The C1–S6 spin correlation in CH₂CHCHCHCHS from density matrices under an energy cap

C₅H₆S is the planar all-trans zigzag CH₂–CH–CH–CH–CH–S, numbered 1 to 6 in that order. Its chain bonds lie in the yz plane at ±30° to +y, with the even atoms towards +z, and all its angles are 120°. It has C1–C2 = 1.35, C2–C3 = 1.45, C3–C4 = 1.37, C4–C5 = 1.44, C5–S6 = 1.65 and C–H = 1.09 Å. Ĥ is the Coulomb Hamiltonian of 6 π electrons (46 more are frozen) in 6 orbitals: π₁² π₂² π₃² of Hartree–Fock (RHF) in cc-pVDZ, and the 3 virtual π combinations closest to the STO-3G space. Its rounded integrals define a finite-basis problem, not the continuum one. Energies are in mEh, with totals counted from E(RHF) = −590.321 Eh. The Fock levels are π₁ −485 (27% each on C3 and C4), π₂ −412, π₃ −312 (32% on S6), π₄ 100 (28% on C5), π₅ 253 (27% on C1) and π₆ 373 (31% on C3). Percentages are uncertified weights of orbitals on atoms and, below, of vectors in excitations i → a of the RHF determinant (only the largest are listed).

ψ is the lowest of 175 ¹A′ states (in Cs), and A is the C1–S6 spin correlation, the scalar product of the π spins on the two atoms. Operators are projected on these states. Atomic orbitals are the valence STO-3G functions, projected on the active orbitals and Löwdin-orthogonalized. Enclose ⟨A⟩ in ψ by semidefinite programs over the 372 elements of the one- and two-electron density matrices, given the electron number N, the spin S and an upper bound U on the energy. Bounds are rounded outwards. Widths are taken from the printed bounds; other table entries, intermediate steps and diagnostics use unrounded values.

On the ¹A′ states, verified factorizations give A₋ = −0.75 ≤ A ≤ A₊ = 0.25. Every state has ⟨O†O⟩ ≥ 0 for O ~ aa (D), a†a† (Q) and a†a (G), and ⟨O†O + OO†⟩ ≥ 0 for aaa (T1) and a†aa (T2). For O ~ a†a that keep its spin and spatial symmetry, the eigenstate ψ also obeys 15 Brillouin equations ⟨[Ĥ, O]⟩ = 0 (B) and, being the lowest, stability, ⟨[O†, [Ĥ, O]]⟩ ≥ 0 (St). So ⟨A⟩ lies between the extremes of A over all density matrices that pass these tests and have ⟨Ĥ⟩ ≤ U; no gap is needed. With U = −71.64, from full CI, verified dual solutions give these intervals, whose widths are in units of 0.0225, the distance from RHF's −0.0113 to the uncertified true −0.0338:
conditions | largest block | seconds | energy ≥ | ⟨A⟩ | width
D and occupations ≤ 2 | 21 | 0.50 | −1166 | [−2.26, 1.38] | 160
DQ | 21 | 0.64 | −431 | [−1.51, 0.76] | 100
DQG | 36 | 1.5 | −76.6 | [−0.15, 0.05] | 8.9
DQG + B | 36 | 1.5 | −76.6 | [−0.14, 0.05] | 8.4
DQG + T1 + T2 | 216 | 28 | −71.706 | [−0.044, −0.025] | 0.84
DQG + T1 + T2 + B | 216 | 31 | −71.706 | [−0.044, −0.025] | 0.84

B removes 5.0% of the DQG width. It cannot raise the energy bound, since the relaxed set is closed under orbital rotations. T1 and T2 take the distance from that bound to U from 4.96 to 0.066, for which a square-root law predicts a width of 0.2×√(0.066/4.96) ≈ 0.023; it is 0.019. Keeping occupations between 0 and 2, DQG + B gives [−0.18, 0.07] without D, [−0.17, 0.06] without Q and [−1.51, 0.76] without G.

On states of this N and S, with the squares O†O sorted by O's spin, the DQG certificates read, with rounded multipliers, A + 0.15 ⪰ 0.00991(U − Ĥ) + squares, whose mean in ψ includes 36% from singlet G, 34% from triplet G and 15% from singlet D; and 0.05 − A ⪰ 0.00728(U − Ĥ) + squares, whose mean in ψ includes 47% from triplet G, 26% from singlet G and 13% from singlet Q. DQG's extreme one-electron density matrices (uncertified) differ most in:
element | at the minimum | in ψ | at the maximum
π₂–π₄ | 0.100 | 0.015 | −0.008
π₃–π₅ | −0.056 | 0.020 | 0.049
π₃ | 1.828 | 1.892 | 1.894
π₄ | 0.176 | 0.116 | 0.115
The minimum has |⟨[Ĥ, O]⟩| = 23 for the rotation of π₂ into π₄, and a violated doublet T2 condition, led by a†(π₆) a(π₅) a(π₄). The maximum has |⟨[Ĥ, O]⟩| = 14 for the rotation of π₃ into π₅, and a violated doublet T2 condition, led by a†(π₄) a(π₅) a(π₃).

Looser caps give these intervals, beside the extremes over genuine states under the same cap:
cap U | all ¹A′ states (uncertified) | DQG | DQG + B | DQG + B + St
none | – | [A₋, A₊] | [A₋, A₊] | [A₋, A₊]
0 (RHF) | [−0.42, 0.16] | [−0.47, 0.18] | [−0.44, 0.18] | [−0.44, 0.18]
−66.9 (CISD) | [−0.12, 0.04] | [−0.19, 0.08] | [−0.18, 0.08] | [−0.18, 0.08]
−71.64 (full CI) | [−0.0368, −0.0309] | [−0.15, 0.05] | [−0.14, 0.05] | [−0.14, 0.05]

The RHF value, −0.0113, is first excluded by DQG + T1 + T2, and that proves that correlation in this space lowers ⟨A⟩ by 0.013 to 0.033. ⟨A⟩ is negative, as DQG + T1 + T2 is the first to prove.